Casimir inequalities for a spin-(½, 1) Heisenberg strip with two sites, two triangles and three squares per cell

Each cell n ∈ ℤ has spins aₙ and bₙ of lengths ½ and 1 (ħ = 1), and

H = Σₙ [aₙ·bₙ + bₙ·aₙ₊₁ + aₙ·bₙ₊₁ + bₙ·aₙ₊₂ + aₙ·aₙ₊₂].

Bound the ground-state energy per cell, e, in exact rationals by adding angular momenta.

Bounds and percentage ranges are rounded outwards (lower ends down, upper ends up), but a fraction's decimal after ≈ is rounded to the nearest. The gap and percentages come from the printed bounds.

Averaged over n, let x = ⟨aₙ·bₙ + bₙ·aₙ₊₁⟩/2, y = ⟨aₙ·bₙ₊₁ + bₙ·aₙ₊₂⟩/2 and z = ⟨aₙ·aₙ₊₂⟩, so that e = 2x + 2y + z. A block here is two groups of spins, with one coupling inside each and one between them. The pairs in a group of total length A add up to [A(A + 1) − Σs(s + 1)]/2, and groups of lengths A ≥ B have a scalar product in [−B(A + 1), AB]. A block's lowest level, averaged over its images under the lattice's symmetries, is a linear inequality on the means, and a linear program combines these.

Single bonds give x ≥ −1, y ≥ −1 and z ≥ −3/4, so e ≥ −2 − 2 − 3/4 = −19/4 = −4.75.

Blocks of three spins:
- a₂·(b₁ + b₂) ≥ −½×(2 + 1), so x ≥ −3/4 (the last optimum had −1).
- With a₁ + a₃ of length 0 or 1, b₁·(a₁ + a₃) + 2 a₁·a₃ is at least 0 − 3/2 = −3/2 or −2 + 1/2 = −3/2, so x + y + 2z ≥ −3/2 (was −7/2).
- a₃·(b₁ + b₄) ≥ −½×(2 + 1), so y ≥ −3/4 (was −1).
Then e = (3/2)x + (1/2)(x + y + 2z) + (3/2)y ≥ −9/8 − 3/4 − 9/8 = −3. An optimal point is x = −3/4, y = −3/4, z = 0.

Blocks of four spins:
- a₂·(b₁ + b₂ + b₃) ≥ −½×(3 + 1), so 2x + y ≥ −2 (was −9/4).
- a₃·(b₁ + b₂ + b₄) ≥ −½×(3 + 1), so x + 2y ≥ −2 (was −9/4).
- With a₁ + a₃ of length 0 or 1, (a₁ + a₃)·(b₁ + b₂) + 3 a₁·a₃ is at least 0 − 9/4 = −9/4 or −3 + 3/4 = −9/4, so 2x + 2y + 3z ≥ −9/4 (was −3).
Then e = (4/9)(2x + y) + (4/9)(x + 2y) + (1/3)(2x + 2y + 3z) ≥ −8/9 − 8/9 − 3/4 = −91/36 ≈ −2.5278. An optimal point is x = −2/3, y = −2/3, z = 5/36.

Blocks of five spins:
- a₃·(b₁ + b₂ + b₃ + b₄) ≥ −½×(4 + 1), so x + y ≥ −5/4 (was −4/3).
Then e = (4/3)(x + y) + (1/3)(2x + 2y + 3z) ≥ −5/3 − 3/4 = −29/12 ≈ −2.4167. An optimal point is x = −1/2, y = −3/4, z = 1/12. Such blocks of six gain nothing in x, y and z alone.

Bring in the uncoupled p = ⟨bₙ·bₙ₊₁⟩, q = ⟨bₙ·bₙ₊₂⟩, r = ⟨aₙ·bₙ₊₂ + bₙ·aₙ₊₃⟩/2 and t = ⟨bₙ·bₙ₊₃⟩, which must cancel in the end:
- With a₁ + a₃ of length 0 or 1, (a₁ + a₃)·(b₁ + b₂ + b₃) + 4 a₁·a₃ is at least 0 − 3 = −3 or −4 + 1 = −3, so 3x + 2y + 4z + r ≥ −3.
- With a₂ + a₄ of length 0 or 1, (a₂ + a₄)·(b₁ + b₂ + b₃ + b₄) + 5 a₂·a₄ is at least 0 − 15/4 = −15/4 or −5 + 5/4 = −15/4, so 4x + 2y + 5z + 2r ≥ −15/4.
- With a₁ + b₁ + b₂ of length ½, 3/2 or 5/2, −5 b₃·(a₁ + b₁ + b₂) + 2 (a₁·b₁ + a₁·b₂ + b₁·b₂) is at least −5/2 − 4 = −13/2, −15/2 − 1 = −17/2 or −25/2 + 4 = −17/2, so 2x + 2y − 3p − 5q − 5r ≥ −17/2.
- With b₁ + a₂ + b₃ of length ½, 3/2 or 5/2, −5 b₄·(b₁ + a₂ + b₃) + 2 (b₁·a₂ + b₁·b₃ + a₂·b₃) is at least −5/2 − 4 = −13/2, −15/2 − 1 = −17/2 or −25/2 + 4 = −17/2, so 2x + 2y − 5p + 2q − 5r − 5t ≥ −17/2.
- With b₁ + a₂ + b₂ + b₃ of length ½, 3/2, 5/2 or 7/2, −7 b₄·(b₁ + a₂ + b₂ + b₃) + 2 (b₁·a₂ + b₁·b₂ + b₁·b₃ + a₂·b₂ + a₂·b₃ + b₂·b₃) is at least −7/2 − 6 = −19/2, −21/2 − 3 = −27/2, −35/2 + 2 = −31/2 or −49/2 + 9 = −31/2, so 4x + 2y − 3p − 5q − 7r − 7t ≥ −31/2.
- With b₁ + b₂ + b₄ of length 0, 1, 2 or 3, 6 a₃·(b₁ + b₂ + b₄) + b₁·b₂ + b₁·b₄ + b₂·b₄ is at least 0 − 3 = −3, −6 − 2 = −8, −9 + 0 = −9 or −12 + 3 = −9, so 6x + 12y + p + q + t ≥ −9.
- With b₁ + b₂ + b₃ + b₄ of length 0, 1, 2, 3 or 4, 8 a₃·(b₁ + b₂ + b₃ + b₄) + b₁·b₂ + b₁·b₃ + b₁·b₄ + b₂·b₃ + b₂·b₄ + b₃·b₄ is at least −4, −11, −13, −14 or −14, so 16x + 16y + 3p + 2q + t ≥ −14.
Then e = (8/41)(3x + 2y + 4z + r) + (9/205)(4x + 2y + 5z + 2r) + (3/82)(2x + 2y − 3p − 5q − 5r) + (3/164)(2x + 2y − 5p + 2q − 5r − 5t) + (1/820)(4x + 2y − 3p − 5q − 7r − 7t) + (39/820)(6x + 12y + p + q + t) + (43/820)(16x + 16y + 3p + 2q + t) ≥ −24/41 − 27/164 − 51/164 − 51/328 − 31/1640 − 351/820 − 301/410 = −983/410 ≈ −2.3976.

All two-group blocks of up to six among nine consecutive spins (ordered a₁, b₁, a₂, …), with 12 unknowns, give e ≥ −2.3007 from 10 inequalities, a separate certificate that is not printed. The uncoupled p, q, r and t were picked with hindsight, by trying subsets of the means in this program's certificate.

From above, take products of blocks in which two groups at full length are coupled to their least total spin. The projection theorem gives the moments, and a bond between blocks has their product. Periods of 1, 2, 3 and 4 cells were searched.
- Single spins, repeated every cell: point a₁ up and b₁ down. Then x = −1/2, y = −1/2 and z = 1/4, so e ≤ −7/4 = −1.75.
- Pairs: nothing lower was found.
- Up to four spins, repeated every three cells: couple b₁ + b₂ + b₃ (spin 3) with a₃ to total spin 5/2, pointing down, so that, for example, ⟨b₁·a₃⟩ = −2/3, ⟨bᶻ₁⟩ = −20/21 and ⟨aᶻ₃⟩ = 5/14; point a₁, a₂ up. Then x = (−4×10/21 − 2×2/3)/6 = −34/63, y = (−4×10/21 − 50/147 − 2/3)/6 = −214/441 and z = (2×5/28 + 1/4)/3 = 17/84, so e ≤ −3259/1764 ≈ −1.8475.

Numerically, weighted clusters of 10 spins certify e ≥ −2.261 (2 s for the best cluster tried), and a matrix-product state of bond dimension 32 certifies e ≤ −2.232 (0.9 s). The gap between the rational bounds −2.3007 (from all two-group blocks) and −3259/1764 is 0.453, about 20% of |e| ≈ 2.232. By the numerical bounds, the rational lower bound's own error is 8 to 16% of that gap.

The matrix-product state has x = −0.625, y = −0.590, z = 0.197, p = 0.955, q = 0.891, r = −0.371 and t = 0.829 (uncertified). Its excess over −983/410 is the sum of each inequality's slack times its multiplier:

inequality | slack | multiplier | product
3x + 2y + 4z + r ≥ −3 | 0.362 | 8/41 | 0.071
4x + 2y + 5z + 2r ≥ −15/4 | 0.313 | 9/205 | 0.014
2x + 2y − 3p − 5q − 5r ≥ −17/2 | 0.605 | 3/82 | 0.022
2x + 2y − 5p + 2q − 5r − 5t ≥ −17/2 | 0.787 | 3/164 | 0.014
4x + 2y − 3p − 5q − 7r − 7t ≥ −31/2 | 1.294 | 1/820 | 0.002
6x + 12y + p + q + t ≥ −9 | 0.845 | 39/820 | 0.040
16x + 16y + 3p + 2q + t ≥ −14 | 0.036 | 43/820 | 0.002

These products, from the rounded means, add up to 0.165.

With coupling J on the z bonds, e = 2x + 2y + Jz. Keep to coupled pairs. Other blocks then matter too:
- a₃·(a₁ + a₅) ≥ −½×(1 + 1), so z ≥ −1/2.

J | optimal x, y, z | e ≥
0 to 3 | −3/4, −1/2, 1/12 | −5/2 + (1/12)J
3 to 4 | −1/2, 1/8, −1/2 | −3/4 − (1/2)J